Two-sided bounds for a Dirac particle in the tanh-regularized Coulomb potential

In the continuum in three dimensions (ħ = c = 1, unit mass), the radial Dirac equations are G′ + κG/r = (1 + E − V)F and F′ − κF/r = (1 − E + V)G, with V = −0.4 tanh(r)/r. Bound the lowest level above −1 for κ = −3 (3d5/2) and κ = 2 (3d3/2). Errors are relative to the binding energy 1 − E.

Bounds are rounded outwards (lower ones down, upper ones up). Errors come from the printed numbers.

Eliminating F shows that Q = ∫[(G′ + κG/r)²/(1 + E − V) + (1 − E + V)G²] dr vanishes on an eigenfunction. Its denominator is positive for E > −1, as V ≤ 0. Completing the square with any guess y(r) for −F/G gives Q ≥ ∫(1 + y²)(L − E)G² dr, where L = V + (1 − y² + y′ − 2κy/r)/(1 + y²). So E ≥ inf L. Since Q falls as E rises, any G with Q < 0 at a trial energy under 1 puts a level below it (Talman's minimax). Averages are taken in G². From a simple start, and with coefficients from convex optimization, each step adds the term that does best and can be rounded and proved in interval arithmetic, with near ties going to the shorter formula. A few of the others, picked by rank, are compared with it, using unrounded and uncertified optima. The tables give L at a few radii, the lower bound's error, and the time to round and prove it. Errors are measured from the middle of a validated node count's interval.

Take κ = −3 (3d5/2). As V ≥ −0.4/r, E ≥ √(1 − (0.4/3)²) ≥ 0.99107124 (0.0013%).
1. With y = 0.0669656, y′ + 6y/r = 0.4017936/r and L ≥ 0.99107124, tightest at r ≈ 9.2.
A node count gives 0.9910713532 < E < 0.9910713534.
step | L(9) | L(16) | L(25) | L(36) | L(50) | error | time
1 | 0.99107124 | 0.99107125 | 0.99107125 | 0.99107125 | 0.99107125 | 0.0013% | 20 ms
G = r³ e^(−0.13r) has ⟨V⟩ ≈ −0.01733325 and ⟨0.13²/(1.991082 − V)⟩ ≈ 0.00841472, whose sum is below −0.008918, so E ≤ 0.991082 (0.12%). G = r^2.96 e^(−0.133r) has ⟨V⟩ ≈ −0.01797286374 and ⟨(0.04/r + 0.133)²/(1.99107143 − V)⟩ ≈ 0.00904429133, whose sum is below −0.00892857, so E ≤ 0.99107143 (0.00086%). The Schrödinger equation gives about 0.9911112, rest mass included, which these bounds exclude even without the node count.

Take κ = 2 (3d3/2).
1. With y = −2.09/r + 0.054, y′ − 4y/r = 10.45/r² − 0.216/r and L ≥ 0.99019, tightest at r ≈ 20.
2. Adding 1/(1 + r) removes 99% of the error. That gain would be 99% as large with r/(4 + r²). With y = −1.76/r + 0.0673 − 0.748/(1 + r), y′ − 4y/r = 8.8/r² − 0.2692/r + 0.748(4 + 5r)/(r(1 + r)²) and L ≥ 0.9909814, tightest at r ≈ 20 and ∞.
3. Adding 1/(2 + r) removes 98% of the error. That gain would be 99% as large with r/(4 + r²). With y = −1.555/r + 0.067262 − 1.2858/(1 + r) + 0.33688/(2 + r), y′ − 4y/r = 7.775/r² − 0.269048/r + 1.2858(4 + 5r)/(r(1 + r)²) − 0.33688(8 + 5r)/(r(2 + r)²) and L ≥ 0.99099007, tightest at r ≈ 13 and 30.
A node count gives 0.9909902684 < E < 0.9909902685.
step | L(8) | L(16) | L(24) | L(36) | L(50) | error | time
1 | 0.99830 | 0.99049 | 0.99028 | 0.99092 | 0.99156 | 8.9% | 80 ms
2 | 0.991139 | 0.9909843 | 0.9909827 | 0.9909873 | 0.9909894 | 0.098% | 0.2 s
3 | 0.99099177 | 0.99099012 | 0.99099010 | 0.99099010 | 0.99099025 | 0.0022% | 0.3 s
G = r³ e^(−0.14r) has ⟨V⟩ ≈ −0.018666541 and ⟨(5/r − 0.14)²/(1.9909977 − V)⟩ ≈ 0.009664207, whose sum is below −0.0090023, so E ≤ 0.9909977 (0.082%). G = r^2.93 e^(−0.133r) has ⟨V⟩ ≈ −0.01815687121 and ⟨(4.93/r − 0.133)²/(1.99099032 − V)⟩ ≈ 0.00914718210, whose sum is below −0.00900968, so E ≤ 0.99099032 (0.00057%).

Without the node counts, the best bounds above put E(2) − E(−3) between −0.00008136 and −0.00008092, which fixes the sign of this spin–orbit splitting.